A stack of four layers of electrons and holes

Fermions with the Coulomb interaction fill parallel planes, each with density 1/(πr_s²) and a neutralizing background in that plane, with no tunnelling. In Hartree units, we bound the ground-state energy per particle, ε, for d = 3, 10 and 20.

Layer | Height z | Charge | r_s | Flavours | Principal masses
1 | 0 | −1 | 10 | 2 | 1, 5
2 | d | 1 | 10 | 2 | 1, 5
3 | 3d | 1 | 8 | 1 | 1, 2
4 | 4d | −1 | 10 | 4 | 1

Bounds on ε are rounded outwards (lower ones down, upper ones up). Gaps and the trial's gain come from the printed numbers.

A layer with ν flavours has kinetic energy at least t = 1/(ν m r_s²), and its Fermi sea has the exchange energy −8/(3π√ν r_s), with m the masses' geometric mean and exchange reduced by the ellipse. From above, each layer is independently a sea, a polarized sea or a crystal (a polarized determinant of Gaussians on a triangular lattice). Let x be its share of the particles.

Layer | Share x | t | Exchange | Best state | Kinetic | Potential
1 | 16/73 | 0.002236 | −0.0577 | crystal | 0.01202 | −0.09940
2 | 16/73 | 0.002236 | −0.0577 | crystal | 0.01202 | −0.09940
3 | 25/73 | 0.011049 | −0.105 | crystal | 0.02029 | −0.12178
4 | 16/73 | 0.002500 | −0.0424 | crystal | 0.01731 | −0.09742
So Σxt = 0.005312 and ε ≤ −0.0906.

From below (Onsager, Lieb–Narnhofer), smear each charge of layer i, and its background, over a ball of radius Rᵢ, and let zᵢⱼ be the layers' distances. By Newton's theorem that can only lower repulsion, and leaves attraction alone if Rᵢ + Rⱼ ≤ zᵢⱼ. The smeared energy is positive, once the self-energies 3x/(5R) are added. A sheet's potential is −2πn|z|, so unsmearing the backgrounds costs xᵢ⟨|zᵢⱼ + h − h′| − zᵢⱼ⟩/r_s,j² for each ordered pair of layers, h and h′ being heights in their balls. Within a layer that's 18xR/(35r_s²). For hollow shells 3/5 and 18/35 become 1/2 and 2/3.

d = 3 | 1 | 2 | 3 | 4
R | 1.5 | 1.5 | 1.66 | 1.34
R/r_s | 0.15 | 0.15 | 0.21 | 0.13
self-energy | 0.087671 | 0.087671 | 0.123783 | 0.098139
own background | 0.001691 | 0.001691 | 0.004568 | 0.001510
Opposite charges about touch for 1–2 (1.5 + 1.5 ≤ 3) and 3–4 (1.66 + 1.34 ≤ 3). No two layers' balls overlap. So ε ≥ 0.005312 − 0.397264 − 0.009460, which certifies −0.4015.

d = 10 | 1 | 2 | 3 | 4
R | 5 | 5 | 5.3 | 4.7
R/r_s | 0.50 | 0.50 | 0.66 | 0.47
self-energy | 0.026301 | 0.026301 | 0.038770 | 0.027980
own background | 0.005636 | 0.005636 | 0.014585 | 0.005298
Opposite charges about touch for 1–2 (5 + 5 ≤ 10) and 3–4 (5.3 + 4.7 ≤ 10). No two layers' balls overlap. So ε ≥ 0.005312 − 0.119352 − 0.031155, which certifies −0.1452.

d = 20 | 1 | 2 | 3 | 4
R | 10 | 10 | 8.6 | 10.8
R/r_s | 1.0 | 1.0 | 1.1 | 1.1
self-energy | 0.013151 | 0.013151 | 0.023893 | 0.012177
own background | 0.011272 | 0.011272 | 0.023667 | 0.012174
Opposite charges about touch for 1–2 (10 + 10 ≤ 20) and 3–4 (8.6 + 10.8 ≤ 20). No two layers' balls overlap. So ε ≥ 0.005312 − 0.062372 − 0.058385, which certifies −0.1155.

ε ≥ | d = 3 | d = 10 | d = 20
equal shells | −0.3400 (R = 1.5) | −0.1345 (R = 5) | −0.1208 (R = 7.9)
unequal shells | −0.3381 | −0.1345 | −0.1201
unequal balls | −0.4015 | −0.1452 | −0.1155
best gap/0.0959, the trial's gain over Σxt | 258% | 46% | 26%